Lowest level of a hexomino with free and repulsive walls

· A · ·
· B C D
E F · ·

In the union of these 6 unit squares, a particle has the energy ∫|∇ψ|² + ∮αψ², so that ∂ψ/∂n + αψ = 0 on the boundary. Here α = 0.5 along the top of E; and α = 0 (free, or Neumann) on every other wall. Bound the lowest eigenvalue λ, in the continuum. Then bound the probabilities of some well-occupied squares.

Bounds, including those on probabilities, are rounded outwards (lower ones down, upper ones up). Gaps and the probabilities' ranges come from the printed bounds.

A constant ψ gives λ ≤ (0.5×1)/6 = 1/12. Along a straight run of squares, the energy per unit probability is at least the lowest level of an interval with the same length and end coefficients.

direction | runs | length | α at the ends | level ≥
along x | A | 1 | 0, 0 | 0
along x | BCD | 3 | 0, 0 | 0
along x | EF | 2 | 0, 0 | 0
along y | ABF | 3 | 0, 0 | 0
along y | C, D | 1 | 0, 0 | 0
along y | E | 1 | 0, 0.5 | 0.4267

No square's two runs are cheaper than A's, so slicing gives only λ ≥ 0.

From above, try a piecewise bilinear ψ with these corner values:

 · 19 19  ·  ·
 · 18 18 19 20
10 14 17 19 20
13 14 15  ·  ·

Summed over A to F, ∫|∇ψ|² = (6 + 60 + 16 + 6 + 60 + 34)/6 = 91/3 and ∫ψ² = (12324 + 10128 + 11998 + 13692 + 5880 + 8116)/36 = 31069/18. The integral of ψ² is 436/3 where α = 0.5. So λ ≤ 1854/31069 ≤ 0.05968.

Hersch's method gives each shared edge its own number p, and adds p∫ψ² over that edge to the energy on one side and −p∫ψ² on the other, which changes nothing in total. Each square then separates into intervals with these Robin coefficients at their ends (α at walls), and λ is at least the lowest square's level. The table gives each interval's two coefficients and its ground state, with rounded constants and coordinates measured within the square, and adds up the exact levels, each rounded down.

square | x ends: ground state | y ends: ground state | level ≥
A | (0, 0): 1 | (0.051, 0): cos(0.224(1−y)) | 0.0501
B | (0, −0.107): cosh(0.333x) | (0.233, −0.051): cos(0.400y − 0.53) | −0.1110 + 0.1602 = 0.0492
C | (0.107, −0.051): cos(0.223x − 0.45) | (0, 0): 1 | 0.0496
D | (0.051, 0): cos(0.224(1−x)) | (0, 0): 1 | 0.0501
E | (0, −0.336): cosh(0.614x) | (0, 0.5): cos(0.653y) | −0.3773 + 0.4267 = 0.0494
F | (0.336, 0): cos(0.549(1−x)) | (0, −0.233): cosh(0.502y) | 0.3015 − 0.2523 = 0.0492

Hence λ ≥ 0.0492, set by B and F. Subdividing tightens this. Each row below uses the optimal p on its grid for the lower bound, and Rayleigh–Ritz with piecewise biquadratic functions for the upper one. Graded parts grow as 1:3:5:… from both ends.

parts per side | numbers p | functions | lower | upper | gap/upper | time
1 | 5 | 39 | 0.0497 | 0.0544 | 8.6% | 8 ms
2 equal | 34 | 125 | 0.0515 | 0.0537 | 4.1% | 10 ms
4 graded | 164 | 441 | 0.05271 | 0.05333 | 1.2% | 20 ms
8 graded | 712 | 1649 | 0.05310 | 0.05327 | 0.32% | 70 ms
16 graded | 2960 | 6369 | 0.053215 | 0.053258 | 0.081% | 0.3 s

Add a potential ±v where the ground state has probability P. As a trial state it gives λ(±v) ≤ λ ± vP, so with λ ≤ 0.053258, Hersch's lower bounds on λ(+v) and λ(−v) confine P.

place | v | λ(+v) ≥ | λ(−v) ≥ | proved range of P | best trial state
D | 0.02 | 0.057589 | 0.048624 | 21.6% to 23.2% | 22.4%
C | 0.05 | 0.063109 | 0.042999 | 19.7% to 20.6% | 20.1%
A | 0.02 | 0.056987 | 0.049277 | 18.6% to 20.0% | 19.3%
B | 0.05 | 0.061550 | 0.044653 | 16.5% to 17.3% | 16.9%